Conditions for an energy difference from 2-RDM bounds: 4 electrons in 5 orbitals of Zn(CH₃)₂

Zn(CH₃)₂, bent to 120°. Bond lengths in Å: Zn–C2, Zn–C6 1.97. We keep 4 electrons in 5 localized RHF/def2-SVP orbitals, and freeze the other 44. Filled in the mean field: 1 = σ(Zn–C2), 2 = σ(Zn–C6). Empty: 3 = p(Zn), 4 = σ*(C2–Zn–C6), 5 = σ*′(C2–Zn–C6).

H = Σ h_pq E_pq + ½ Σ (pq|rs)(E_pq E_rs − δ_qr E_ps), where E_pq = a_p†a_q + b_p†b_q, and a and b annihilate up and down electrons. Our bounds are for this finite model, defined by these rounded integrals, with h_pq = h_qp, (pq|rs) = (qp|rs) = (rs|pq) and all others zero. Repulsion integrals under 2 were replaced by their mean field. All energies are in millihartree.
h11 = −1411, h22 = −1411, h33 = −893, h44 = −909, h55 = −674, h12 = −49, h14 = −16, h15 = −33, h24 = −16, h25 = 33, h34 = 4
(11|11) = 531, (11|22) = 220, (11|33) = 289, (11|44) = 355, (11|55) = 316, (22|22) = 531, (22|33) = 289, (22|44) = 355, (22|55) = 316, (33|33) = 339, (33|44) = 297, (33|55) = 280, (44|44) = 354, (44|55) = 308, (55|55) = 308
(12|12) = 3, (13|13) = 20, (14|14) = 69, (15|15) = 40, (23|23) = 20, (24|24) = 69, (25|25) = 40, (34|34) = 45, (35|35) = 16, (45|45) = 78
(11|12) = −5, (11|14) = 85, (11|15) = 35, (11|24) = −39, (11|25) = −2, (11|34) = 2, (11|45) = 103, (22|12) = −5, (22|14) = −39, (22|15) = 2, (22|24) = 85, (22|25) = −35, (22|34) = 2, (22|45) = −103, (33|12) = 10, (33|14) = −27, (33|15) = −18, (33|24) = −27, (33|25) = 18, (44|12) = −2, (44|14) = 18, (44|15) = 20, (44|24) = 18, (44|25) = −20, (44|34) = 2, (55|12) = −2, (55|14) = 7, (55|24) = 7
(12|14) = −9, (12|15) = −6, (12|24) = −9, (12|25) = 6, (13|23) = 12, (13|34) = −26, (13|35) = −7, (14|15) = 44, (14|24) = −7, (14|25) = −4, (14|45) = 45, (15|24) = 4, (15|25) = −6, (15|45) = 12, (23|34) = −26, (23|35) = 7, (24|25) = −44, (24|45) = −45, (25|45) = 12

Let Δ be the energy of the lowest doublet with 5 electrons less that of the lowest singlet with 4, which is the energy of attaching an electron within these orbitals. The difference of two lower bounds only estimates Δ. A rigorous window takes each lower bound against the other state's upper bound, so its width is the sum of the two gaps. Which conditions narrow it? The variational 2-RDM (two-electron reduced density matrix) lower bound, or bootstrap, is a semidefinite program. Its unknowns are the one- and two-body moments (expectation values), and it minimizes ⟨H⟩ under conditions that the true state meets. The moments that it finds, the minimizer, need not be those of any state. They can be taken real, and averaged over spin rotations. For an open shell, averaging over rotations makes the program smaller but the bound weaker. We start with the sum rules ⟨N⟩ = 4, ⟨E_pq N⟩ = 4⟨E_pq⟩ and ⟨S²⟩ = 0 for the singlet, or ⟨N⟩ = 5, ⟨E_pq N⟩ = 5⟨E_pq⟩ and ⟨S²⟩ = ¾ for the doublet, and with ⟨O†O⟩ ≥ 0 for every O that removes two electrons (the P condition), adds two (Q) or moves one (G). At each step we try further conditions, going on to larger ones, up to a limit, if none gains much. We shortlist them by their results, and from that list keep for both states the cheapest that narrows the window at least two thirds as much as the best. Where a cost differs between the states we give the larger.

For orbital 1, say, α1 = a1†a1, β1 = b1†b1, α1′ = 1 − α1, n1 = E11, m1 = 2 − n1, q1 = n1 − 1, S1 is its spin, and s1 and d1 project on single and double occupation. Numbers are computed in floating point unless they are called proved. Proved bounds are rounded outwards. Unproved energies and gains can be off by 1 in their last digit, as we round them so that they add up. Working uses the printed numbers, an expectation value given without working uses the unrounded moments, and a 0 may be a small number rounded.

The upper bounds come from trial states. Their main configurations are given as the number of electrons in each orbital, with their weights rounded down.
With 4 electrons, the lowest singlet eigenvector is at −3728.068, with 22000 98.1%, 20020 0.41%, 02020 0.41%, 20011 0.32%, 02011 0.32%, 20002 0.09%.
With 5 electrons, the lowest doublet eigenvector is at −3511.116, with 22100 96.6%, 22010 0.56%, 20120 0.42%, 02120 0.42%, 21110 0.38%, 12110 0.38%.
They put Δ at 216.952.

Step 1. P, Q and G leave gaps of 0.749 and 3.482. So the difference of the two lower bounds has an error of −2.733, and the window on Δ has width 4.231.

We look at the singlet. We show a few of the moments, rounded, in units of 10⁻⁵. We mostly pick ones that differ a lot from the trial state's, or that a test below depends on.
moment | meaning | trial state | minimizer
d4 | σ*(C2–Zn–C6) doubly occupied | 901 | 1048
n4 | electrons in σ*(C2–Zn–C6) | 2490 | 2503
m1m2 | holes in σ(Zn–C2) times holes in σ(Zn–C6) | 165 | 1197
m1n3 | holes in σ(Zn–C2) times electrons in p(Zn) | 196 | 709
n3n4 | electrons in p(Zn) times electrons in σ*(C2–Zn–C6) | 10 | 613
E41² | a pair from σ(Zn–C2) to σ*(C2–Zn–C6) | −12859 | −13784
E42² | a pair from σ(Zn–C6) to σ*(C2–Zn–C6) | −12859 | −13784
Against the trial state, the minimizer changes the terms of H that move no electrons by +0.07. Among the others, it saves most on moving a pair from σ(Zn–C2) to σ*(C2–Zn–C6) (−0.64), then a pair from σ(Zn–C6) to σ*(C2–Zn–C6) (−0.64), then two electrons from σ(Zn–C2) and σ(Zn–C6) to p(Zn) (−0.38).
With K = n3 + n4 + n5 electrons excited, ⟨K(K − 1)⟩/⟨K⟩ would be 1 for double excitations alone. It is 1.01 in the trial state and 1.51 in the minimizer, whose excitations come in larger bunches.

To find the numbered tests, we scan thousands of simple inequalities at the minimizer, and pick a few that it breaks, favouring short ones with a large estimated gain.

(1) The spin of σ*′(C2–Zn–C6) can couple to σ*(C2–Zn–C6) only while that holds one electron, and S4·S5 is −¾ in a singlet and ¼ in a triplet. So S4·S5 ≥ −¾ s4.
⟨¾ s4 + S4·S5⟩ = ¾(408) + (−343) = −37, which is impossible. The trial state gives 29.6.

We look at the doublet. The unit is now 10⁻⁴.
moment | meaning | trial state | minimizer
q3 | excess electrons in p(Zn) | −56 | −66
m1m2 | holes in σ(Zn–C2) times holes in σ(Zn–C6) | 9 | 174
q3n4 | excess electrons in p(Zn) times electrons in σ*(C2–Zn–C6) | −57 | −7
S3·S5 | spin correlation of p(Zn) and σ*′(C2–Zn–C6) | −19 | 38
E41 | an electron from σ(Zn–C2) to σ*(C2–Zn–C6) | 239 | 213
Against the trial state, the minimizer changes the terms of H that move no electrons by +2.62. Among the others, it saves most on moving an electron from σ(Zn–C2) to σ*(C2–Zn–C6) (−1.72), then an electron from σ(Zn–C6) to σ*(C2–Zn–C6) (−1.72), then a pair from σ(Zn–C2) to σ*′(C2–Zn–C6) (−0.89).

Erdahl's T2 condition is ⟨O†O + OO†⟩ ≥ 0 for any sum O of products of a creator followed by two annihilators. The three-body terms cancel. T2′ extends T2 by letting each of its two squares add its own single annihilators, on any of the same orbitals, to O.
(2) This tests the amplitude for moving an electron from p(Zn) to σ*(C2–Zn–C6) with the T2′ operators u = E43a3, v = q3a4 and w = β3a3, writing (u,v) for ⟨u†v + vu†⟩.
(u,u) = ⟨½ + ½ q3 − ½ s3 − ½ q3n4⟩ = 5000 + ½(−66) − ½(9931) − ½(−7) = 5
(v,v) = ⟨1 − s3⟩ = 10000 − 9931 = 69
(w,w) = ⟨α3β3 + α3′β3⟩ = ⟨½ + ½ q3⟩ = 5000 + ½(−66) = 4967
(u,v) = ⟨−E43²⟩ = 10
(u,w) = ⟨½ E43m3⟩ = ½(−755) = −377.5
(v,w) = ⟨−½ E43 + ½ E43m3⟩ = −½(−755) + ½(−755) = 0
For O = 12u − v + w, (O,O) = 144(5) + 69 + 4967 − 24(10) + 24(−377.5) − 2(0) = −3544, which is impossible. The trial state gives 406.

(3) W = S4·S5 − 3 S3·S5 vanishes unless σ*′(C2–Zn–C6) has an unpaired electron. If only orbital 4 has one too, W ≥ −¾, and if only 3 has, W ≥ −¾. If both have, W is −½ in the quartet and ½ ± ½√13 in the doublets. So, rounding down, W ≥ −(11/8) s5.
⟨(11/8) s5 + S4·S5 − 3 S3·S5⟩ = (11/8)(81) + (−47) − 3(38) ≈ −50, which is impossible. The trial state gives 137. Mixing in 50/187 ≈ 27% of the trial state would repair it, so alone it can close at most that much of the gap.

T1 is like T2, but for products of three annihilators. Braces limit O to some orbitals. Three sets in braces give the orbitals for each of O's three factors. We can ask that a few orbitals have a positive reduced density matrix, with only the electron numbers and spins that the other orbitals can complete. Its higher moments are new unknowns, shared with any other condition on those orbitals.
A condition's cost is its number of Lagrange multipliers: one for an equation or inequality, and r(r + 1)/2 for each spin block with r rows, which makes 1000 for P, Q and G. Its gain is the rise in the bound when we add it and solve again.
To search for good orbitals for a type of condition, we estimate the gains of many choices for one state, solve with up to three of the most promising, and list the best for that state. Other candidates may just take the orbitals of a numbered test. In all we solve with 27 conditions, and list 12. From a long list like this one we also drop some at random, but never the best of all for that state.
condition | cost | singlet's gain | doublet's gain | error | width
(3) alone | 1 | 0.000 | 0.055 | −2.678 | 4.176
density matrix of {4,5} | 15 | 0.030 | 0.000 | −2.763 | 4.201
(2) for every choice of orbitals | 20 | 0.000 | 0.067 | −2.666 | 4.164
T1 on {1,2,4} | 37 | 0.088 | 0.152 | −2.669 | 3.991
T2′ on {2,4}†{4}{5} | 58 | 0.052 | 0.000 | −2.785 | 4.179
T2′ on {3,4}†{3}{3,4} | 58 | 0.009 | 0.078 | −2.664 | 4.144
(3) for every choice of orbitals | 60 | 0.008 | 0.055 | −2.686 | 4.168
T2′ on {2,4}†{3}{2,3} | 81 | 0.000 | 0.203 | −2.530 | 4.028
T2 on {1,2,4}†{3}{1,4} | 99 | 0.000 | 0.473 | −2.260 | 3.758
T1 on {1,2,3,4} | 220 | 0.149 | 0.844 | −2.038 | 3.238
T2′ on {1,2,4}†{3}{1,4} | 231 | 0.000 | 0.568 | −2.165 | 3.663
T1 on {1,2}{3,4}{2,3,5} | 246 | 0.237 | 0.969 | −2.001 | 3.025
We keep T1 on {1,2,3,4}, and the gaps become 0.600 and 2.638.

Step 2. The doublet has the larger gap.
moment | meaning | trial state | minimizer
d5 | σ*′(C2–Zn–C6) doubly occupied | 19 | 45
m1m2 | holes in σ(Zn–C2) times holes in σ(Zn–C6) | 9 | 94
S3·S5 | spin correlation of p(Zn) and σ*′(C2–Zn–C6) | −19 | 26
E41 | an electron from σ(Zn–C2) to σ*(C2–Zn–C6) | 239 | 219
E42 | an electron from σ(Zn–C6) to σ*(C2–Zn–C6) | 239 | 219

The negative eigenvalues of the whole T1 matrix, over spin orbitals, add up to −441 in those units, with most weight on products of the orbitals 135 (14%), 235 (14%), 134 (13%) and 234 (13%). Those of T2 add up to −1912, led by 4†34 (9%), 1†13 (4%), 2†23 (4%) and 1†24 (4%).

(4) W = S4·S5 − S3·S5 vanishes unless σ*′(C2–Zn–C6) has an unpaired electron. If only orbital 4 has one too, W ≥ −¾, and if only 3 has, W ≥ −¼. If both have, W is 0 in the quartet and ±½√3 in the doublets. So, rounding down, W ≥ −⅞ s5.
⟨⅞ s5 + S4·S5 − S3·S5⟩ = ⅞(72) + (−50) − 26 = −13, which is impossible. The trial state gives 52.

Doublet or quartet limits O to that spin.
We solve with 21 conditions, and list 8.
condition | cost | singlet's gain | doublet's gain | error | width
density matrix of {3,4} | 15 | 0.043 | 0.044 | −2.037 | 3.151
T1 on {2,4,5} | 37 | 0.000 | 0.034 | −2.004 | 3.204
quartet T2 on {3,4,5} | 45 | 0.037 | 0.163 | −1.912 | 3.038
(4) for every choice of orbitals | 60 | 0.043 | 0.036 | −2.045 | 3.159
T2 on {1,4}†{3}{1,3,4} | 65 | 0.000 | 0.147 | −1.891 | 3.091
density matrix of {1,3,4} | 103 | 0.051 | 0.308 | −1.781 | 2.879
T1 on {2,3,4,5} | 220 | 0.194 | 0.475 | −1.757 | 2.569
quartet T2 on {3,4,5}†{1,3,4,5}{2,3,4,5} | 465 | 0.217 | 0.605 | −1.650 | 2.416
We keep T1 on {2,3,4,5}, and the gaps become 0.406 and 2.163.

Step 3. The doublet has the larger gap.
moment | meaning | trial state | minimizer
d4 | σ*(C2–Zn–C6) doubly occupied | 89 | 122
m1m2 | holes in σ(Zn–C2) times holes in σ(Zn–C6) | 9 | 72
S3·S5 | spin correlation of p(Zn) and σ*′(C2–Zn–C6) | −19 | 13
E41 | an electron from σ(Zn–C2) to σ*(C2–Zn–C6) | 239 | 178
E51² | a pair from σ(Zn–C2) to σ*′(C2–Zn–C6) | −598 | −837

We solve with 16 conditions, and list 7.
condition | cost | singlet's gain | doublet's gain | error | width
density matrix of {1,3,4} | 103 | 0.038 | 0.306 | −1.489 | 2.225
T2 on {1,3}†{1,4}{1,4,5} | 157 | 0.000 | 0.278 | −1.479 | 2.291
T1 on {1,3,4,5} | 220 | 0.124 | 0.516 | −1.365 | 1.929
quartet T2 on {1,3,4,5} | 300 | 0.087 | 0.252 | −1.592 | 2.230
all of T1 | 875 | 0.368 | 1.752 | −0.373 | 0.449
quartet T2 | 1275 | 0.389 | 0.881 | −1.265 | 1.299
T2 on {2,3,4}†{1,2,4,5}{1,2,4,5} | 1347 | 0.059 | 1.018 | −0.798 | 1.492
We keep all of T1, and the gaps become 0.038 and 0.411.

For comparison, P, Q and G would leave 0.001 and 0.033 with all of T2′ at a cost of 10455.

For the member of the multiplet with Sz = S, which S₊ annihilates, instead of the average over rotations, P, Q and G alone would cost 2795 and leave an energy gap of 0.619 for the doublet.

For the conditions that we kept, the Lagrange multipliers write H as a constant plus terms with nonnegative expectation values (a sum-of-squares certificate, too long to print). Rounding them and the trial states, checking in exact arithmetic and rounding the result outwards proves −3728.106 ≤ E(singlet) ≤ −3728.067 and −3511.527 ≤ E(doublet) ≤ −3511.116.
So 216.540 ≤ Δ ≤ 216.990.